24 strictly correlated electrons in an exponential dot

In the continuous plane, 24 electrons have a density ρ ∝ exp(−2r). Pairs at distance d repel with w = 1/d. V is the least mean repulsion of any plan, a joint distribution of the 24 positions with density ρ.

Bounds on V are rounded outwards (lower ones down, upper ones up), and percentages come from the printed numbers unless stated otherwise.

A first bound uses only ∫r²ρ = 24·1.5 = 36. As Σ_{i<j} d² = 24Σ|r_i|² − |Σr_i|², the mean d² of the 276 pairs is at most (2/23)·36 = 72/23, and since w is falling and convex in d², V is at least 276 times w at that d²: V ≥ 155.

Upper bounds. The mean number N(r) within r is 1, 2, … at r = 0.160, 0.239, 0.305, 0.366, 0.424, 0.481, 0.537, 0.594, 0.653, 0.712, 0.774, 0.839, 0.908, 0.980, 1.06, 1.14, 1.24, 1.35, 1.47, 1.62, 1.80, 2.06, 2.48. Cut ρ into 2400 thin annuli of equal weight, deal them into 100 equally likely configurations, optimize each one's angles and rotate it at random. Placing electrons at N(r) = t, 1 + t, 2 + t, … for 0 < t < 1 gives V ≤ 258.741, the zigzag t, 2 − t, 2 + t, 4 − t, 4 + t, … gives 258.384, and annealing the deal gives 258.187 (21 s).

Lower bounds. Suppose w ≥ g = u(r) + u(r′) + Σ_{l≤L} K_l(r, r′) cos lθ at all radii and mutual angles θ, where each kernel K_l is positive semidefinite. Summed over all pairs and self-pairs, its term is a sum of squared multipole moments, which average at least those of ρ (zero for l > 0). So V ≥ 23∫ρu + ½∬ρρK₀ − ½Σ∫ρK_l(r, r). A semidefinite program finds g in 22 radial splines, and interval arithmetic checks it everywhere, lowering it slightly where needed. Gaps to the best plan are relative to its repulsion:
L | unknowns | V ≥ | gap | time | g at r = r′ = 0.84
0 | 253 | 180.497 | 30% | 5 s | 0.595
1 | 506 | 228.480 | 12% | 12 s | 0.840 + 0.368 cos θ
2 | 759 | 245.843 | 4.8% | 11 s | 0.984 + 0.578 cos θ + 0.189 cos 2θ
3 | 1012 | 253.053 | 2.0% | 14 s | 1.081 + 0.723 cos θ + 0.302 cos 2θ + 0.106 cos 3θ
4 | 1265 | 256.149 | 0.79% | 19 s | 1.146 + 0.824 cos θ + 0.386 cos 2θ + 0.170 cos 3θ + 0.057 cos 4θ
6 | 1771 | 257.827 | 0.14% | 35 s | 1.222 + 0.948 cos θ + 0.489 cos 2θ + 0.254 cos 3θ + 0.123 cos 4θ + 0.050 cos 5θ + 0.014 cos 6θ
8 | 2277 | 257.954 | 0.090% | 50 s | 1.241 + 0.981 cos θ + 0.517 cos 2θ + 0.278 cos 3θ + 0.142 cos 4θ + 0.066 cos 5θ + 0.026 cos 6θ + 0.008 cos 7θ + 0.001 cos 8θ
12 | 3289 | 257.970 | 0.084% | 94 s | 1.239 + 0.979 cos θ + 0.515 cos 2θ + 0.277 cos 3θ + 0.141 cos 4θ + 0.065 cos 5θ + 0.025 cos 6θ + 0.008 cos 7θ + 0.001 cos 8θ + 0.001 cos 9θ + 0.001 cos 11θ
Terms of g under 0.0005 in size are left out.

So 257.970 ≤ V ≤ 258.187. What follows is uncertified. In the best plan, multipole fluctuations account for 7% of the unrounded gap (l = 1), 4% (l = 2), 4% (l = 3), 2% (l = 4), 2% (l = 5) and 3% (l = 6). The rest is any other l, w − g on the plan's pairs, and discretization.

The bound's derivative approximates the Kantorovich potential v = δV/δρ; a trap −v would balance the repulsion. The last three columns are averages over the best plan, for an electron at r and for the count within r:
r | N(r) | ρ | v − v(3.4) | r² × outward force | distance to nearest neighbour | count's variance
0.068 | 0.20 | 13 | 29.8 | 0.03 | 0.30 | 0.2
0.12 | 0.59 | 12 | 29.4 | 0.15 | 0.30 | 0.2
0.31 | 3.08 | 8.2 | 26.4 | 1.77 | 0.32 | 0.2
0.46 | 5.64 | 6.1 | 23.5 | 4.22 | 0.36 | 0.3
0.61 | 8.27 | 4.5 | 20.5 | 7.13 | 0.40 | 0.8
0.76 | 10.77 | 3.3 | 17.8 | 10.06 | 0.46 | 0.4
0.93 | 13.31 | 2.4 | 15.0 | 13.11 | 0.52 | 0.6
1.1 | 15.49 | 1.7 | 12.6 | 15.82 | 0.60 | 0.7
1.4 | 18.45 | 0.93 | 9.21 | 19.31 | 0.76 | 0.4
1.8 | 20.98 | 0.42 | 5.96 | 21.66 | 0.98 | 0.8
2.8 | 23.41 | 0.056 | 1.47 | 23.32 | 1.7 | 0.3
3.4 | 23.79 | 0.017 | 0 | 23.40 | 2.2 | 0.2

How closely the rounded series for g follow w at r = r′ = 0.84:
θ | w | L = 1 | L = 2 | L = 4 | L = 12
15° | 4.560 | 1.195 | 1.706 | 2.425 | 2.910
30° | 2.300 | 1.159 | 1.579 | 2.024 | 2.186
45° | 1.555 | 1.100 | 1.393 | 1.551 | 1.555
60° | 1.190 | 1.024 | 1.179 | 1.167 | 1.184
75° | 0.978 | 0.935 | 0.970 | 0.933 | 0.976
90° | 0.842 | 0.840 | 0.795 | 0.817 | 0.841
105° | 0.750 | 0.745 | 0.671 | 0.747 | 0.750
120° | 0.687 | 0.656 | 0.601 | 0.683 | 0.687
150° | 0.616 | 0.521 | 0.578 | 0.597 | 0.615
180° | 0.595 | 0.472 | 0.595 | 0.595 | 0.590

Each program's dual is a relaxed pair distribution. In any plan 24 + 2⟨Σ_{i<j} cos lθ⟩ is a mean square, but these distributions need to keep it nonnegative only for l ≤ L:
l | L = 1 | L = 2 | L = 4 | L = 12 | plan
1 | 0.4 | 0.2 | 0.1 | 0.1 | 0.1
2 | −515 | 2.2 | 1.6 | 1.1 | 0.7
3 | 90 | −491 | 1.1 | 2.8 | 3
4 | 538 | 112 | 9 | 3 | 4
5 | −80 | 57 | −364 | 10 | 7
6 | −451 | 481 | 144 | 4 | 9